Quantum Max Cut on a graph with 8 vertices and 15 edges

On 8 qubits, hᵢⱼ = (1 − SWAPᵢⱼ)/2 projects on a singlet. Bound the top eigenvalue λ of Σ hᵢⱼ over the 15 edges 1–2, 1–5, 1–8, 2–3, 2–7, 3–4, 3–8, 4–5, 4–6, 4–8, 5–6, 5–8, 6–7, 6–8, 7–8.

Bounds are rounded outwards (lower ones down, upper ones up). Percentages come from the printed bounds, and the share of λ that the matching achieves is rounded down.

Any state's score bounds λ from below. A maximum cut, {1,3,5,6,7} | {2,4,8}, misses 1–5, 4–8, 5–6, 6–7, and scores 11/2 as a product state. Singlets on the matching 1–5, 2–7, 3–8, 4–6 leave 1/4 on the other edges, and score 4 + 11/4 = 6.75.

From above, a star of d edges has Σh ≤ (d+1)/2, so the positive parts of 2⟨h⟩ − 1 form a fractional matching. Its dual, yᵢ + yⱼ ≥ 1 with y = 1/2 on every vertex, gives λ ≤ (15 + 4)/2 = 9.5.

Squares of Hermitian operators are nonnegative, and expand by h² = h and {hᵢⱼ, hᵢₖ} = (hᵢⱼ + hᵢₖ − hⱼₖ)/2. Images are under the 6 symmetries generated by (3 7)(4 6) and (1 3)(4 5).
  (2 − (h₁₂ + h₂₃ + h₂₇))² = 4 − 2(h₁₂ + h₂₃ + h₂₇) − 0.5(h₁₃ + h₁₇ + h₃₇), weight 3
  (3 − 2(h₁₅ + h₁₈ + h₅₈))² = 9 − 6(h₁₅ + h₁₈ + h₅₈), weight 1, 3 images
  (3 − 2(h₄₅ + h₄₆ + h₅₆))² = 9 − 6(h₄₅ + h₄₆ + h₅₆), weight 1
The weighted sum is ≥ 0, with constant 3×4 + 3×9 + 9 = 48. Dropping non-edges, each coefficient of −h should reach 6:
  1–2, 2–3, 2–7: 3×2 = 6
  1–5, 3–4, 6–7: 6
  1–8, 3–8, 7–8: 6
  4–5, 4–6, 5–6: 6
  4–8, 5–8, 6–8: 6
So λ ≤ 48/6 = 8.

Diagonalization certifies 7.52311 ≤ λ ≤ 7.52312. Measured from the lower end, the stars are 26% off and these squares 6.3%. At level k of a hierarchy, a semidefinite program finds the best sum of squares of degree-k polynomials in Paulis or swaps:
  Pauli level 1 (9 moments): λ ≤ 9.9099, 32% off
  swap level 1 (53 moments): λ ≤ 7.7485, 3.0% off
  Pauli level 2 (53 moments): λ ≤ 7.6059, 1.1% off
  swap level 1 plus products of two edges (133 moments, 0.1 s): λ ≤ 7.52312, <0.001% off

Uncertified ⟨h⟩ at swap level 1 (in brackets, one of several top eigenstates, symmetrized), for one edge of each symmetry class: 0.62 (0.62) on 1–2, 0.64 (0.57) on 1–5, 0.55 (0.60) on 1–8, 0.50 (0.49) on 4–5, 0.28 (0.23) on 4–8. The relaxation puts 4.018 on the 10 pairs within {1,2,3,7,8}, where a total spin ≥ 1/2 allows (5 − 1)(5 + 3)/8 = 4. That constraint alone gains almost nothing.

Total spin 4 scores 0. For each lower total spin S, the top eigenvalue, and its bound from swap level 1 with ⟨hS²⟩ = S(S+1)⟨h⟩ imposed:
  S = 3, irrep [7,1], dimension 8 − 1 = 7: x/2 ≈ 3.589, where x³ − 14x² + 59x − 72 = 0; bound 3.589
  S = 2, irrep [6,2], dimension 28 − 8 = 20: 5.582; bound 5.739
  S = 1, irrep [5,3], dimension 56 − 28 = 28: 7.147; bound 7.263
  S = 0, irrep [4,4], dimension 70 − 56 = 14: x/2 ≈ 7.523, where x⁴ − 44x³ + 711x² − 5004x + 12954 = 0; bound 7.707
Only S = 0 has a bound reaching λ.

By the printed squares alone, the matching achieves 6.75/8 ≥ 84.3% of λ.